An electron around a charged core in a spherical shell: local-energy bounds

In effective atomic units, H = −½∇² − 1/r acts in the 3D continuum region 2 < r < 4, with ψ = 0 on both walls. Bound E, the second level with ℓ = 0, from both sides. Levels are counted within that sector.

Bounds, including intermediate ones, are rounded outwards (lower ones down, upper ones up). Gaps and shortfalls come from the printed numbers.

Since −1/r ≥ −0.5, and the second level without it is at least 4.934, E ≥ 4.434. Removing the walls at r = 2 and 4 lowers every level, to the Coulomb level n = 2, so E ≥ −1²/(2·2²) = −0.1250. A share 0.32 of the kinetic energy holds −1/r above its level n = 1, −0.5/0.32. The other 0.68 sees the empty cavity, whose second level exceeds 4.934, so E ≥ 0.68·4.934 − 0.5/0.32 ≥ 1.792.

Put r = 2 + 2x and write the radial function as f(x)/r. On 0 < x < 1,
  Hf = [−(1 + x)f″ − 4f]/(8 + 8x).
The boundary conditions are f(0) = 0 and f(1) = 0. Any such f with one simple node and a bounded local energy e = Hf/f is the second eigenfunction of H − e, with eigenvalue 0, so E lies between the extremes of e. The node is put at x = 1/2. For e to stay finite, f needs f″(0) = 0, f″(1) = 0 and f″(1/2) = 0.

Degree 5 allows:
  f = x(1 − x)(1 − 2x)(1 + 3x − 3x²) = x − 10x³ + 15x⁴ − 6x⁵,
  f′ = 1 − 30x² + 60x³ − 30x⁴,
  f″ = −60x + 180x² − 120x³,
  (8 + 8x)·Hf = 56x − 120x² − 20x³ + 60x⁴ + 24x⁵,
  e = (14 + 12x + 3x²)/(2 + 8x − 6x³).
Expand both polynomials in x^j(1 − x)^(3 − j):
j | numerator | denominator | ratio
0 | 14 | 2 | 7.00
1 | 54 | 14 | 3.86
2 | 69 | 22 | 3.14
3 | 29 | 4 | 7.25
The denominators are positive, so f has no other zero and e is a weighted mean of the ratios. Rows 2 and 3, rounded outwards, prove 3.13 ≤ E ≤ 7.25.

Degree 9 does better:
  f = x(1 − x)(1 − 2x)(2 + 6x + x² − 10x³ − 5x⁴ + 12x⁵ − 4x⁶) = 2x − 13x³ − x⁴ + 27x⁵ + 7x⁶ − 50x⁷ + 36x⁸ − 8x⁹,
  f′ = 2 − 39x² − 4x³ + 135x⁴ + 42x⁵ − 350x⁶ + 288x⁷ − 72x⁸,
  f″ = −78x − 12x² + 540x³ + 210x⁴ − 2100x⁵ + 2016x⁶ − 576x⁷,
  (8 + 8x)·Hf = 70x + 90x² − 476x³ − 746x⁴ + 1782x⁵ + 56x⁶ − 1240x⁷ + 432x⁸ + 32x⁹,
  e = (35 + 150x + 142x² − 247x³ − 134x⁴ + 120x⁵ + 8x⁶)/(8 + 32x + 28x² − 36x³ − 60x⁴ + 28x⁵ + 32x⁶ − 16x⁷).
Expand both polynomials in x^j(1 − x)^(7 − j):
j | numerator | denominator | ratio
0 | 35 | 8 | 4.375
1 | 395 | 88 | 4.489
2 | 1777 | 388 | 4.580
3 | 3938 | 864 | 4.558
4 | 4523 | 996 | 4.541
5 | 2641 | 560 | 4.716
6 | 713 | 152 | 4.691
7 | 74 | 16 | 4.625
Rows 0 and 5, rounded outwards, prove 4.375 ≤ E ≤ 4.717.

The next level in the sector is Δ ≈ 6.17 higher. Polynomials that share a numerical solution's node, near x = 0.4971, are fitted to flatten e about its energy. Checked exactly, they give:
degree | lower | upper | gap/Δ | seconds
7 | 4.38 | 4.71 | 0.053 | 0.01
9 | 4.583 | 4.598 | 0.0024 | 0.01
11 | 4.59044 | 4.59080 | 5.8e-5 | 0.02
13 | 4.5906217 | 4.5906287 | 1.1e-6 | 0.03
16 | 4.590625182 | 4.590625213 | 5.0e-9 | 0.05

At E ≈ 4.591 the eigenfunction's series begins x − 6.79x³ + 0.333x⁴ + 13.6x⁵, and f/2 begins x − 6.5x³ − 0.5x⁴ + 13.5x⁵. The printed f of degree 9 has ⟨r⟩ ≈ 3.000, against 3.002 for the eigenfunction (both uncertified). Its bounds are 0.055 Δ apart, while its mean energy is only 2.0e-5 Δ below E (from unrounded values). With the node held at 1/2, the fit of degree 16 gives only 4.50 ≤ E ≤ 4.68, a gap of 0.029 Δ. The comparison bounds fall short of the best upper bound by 0.025 Δ (potential's minimum), 0.76 Δ (free atom) and 0.45 Δ (shared kinetic energy).

Local-energy bounds on the lowest level at four values of ℓ:
ℓ | lower | upper
0 | 0.8948 | 0.8949
1 | 1.0115 | 1.0116
2 | 1.2435 | 1.2436
3 | 1.5882 | 1.5883
So E lies above the lowest levels of ℓ = 0, 1, 2 and 3.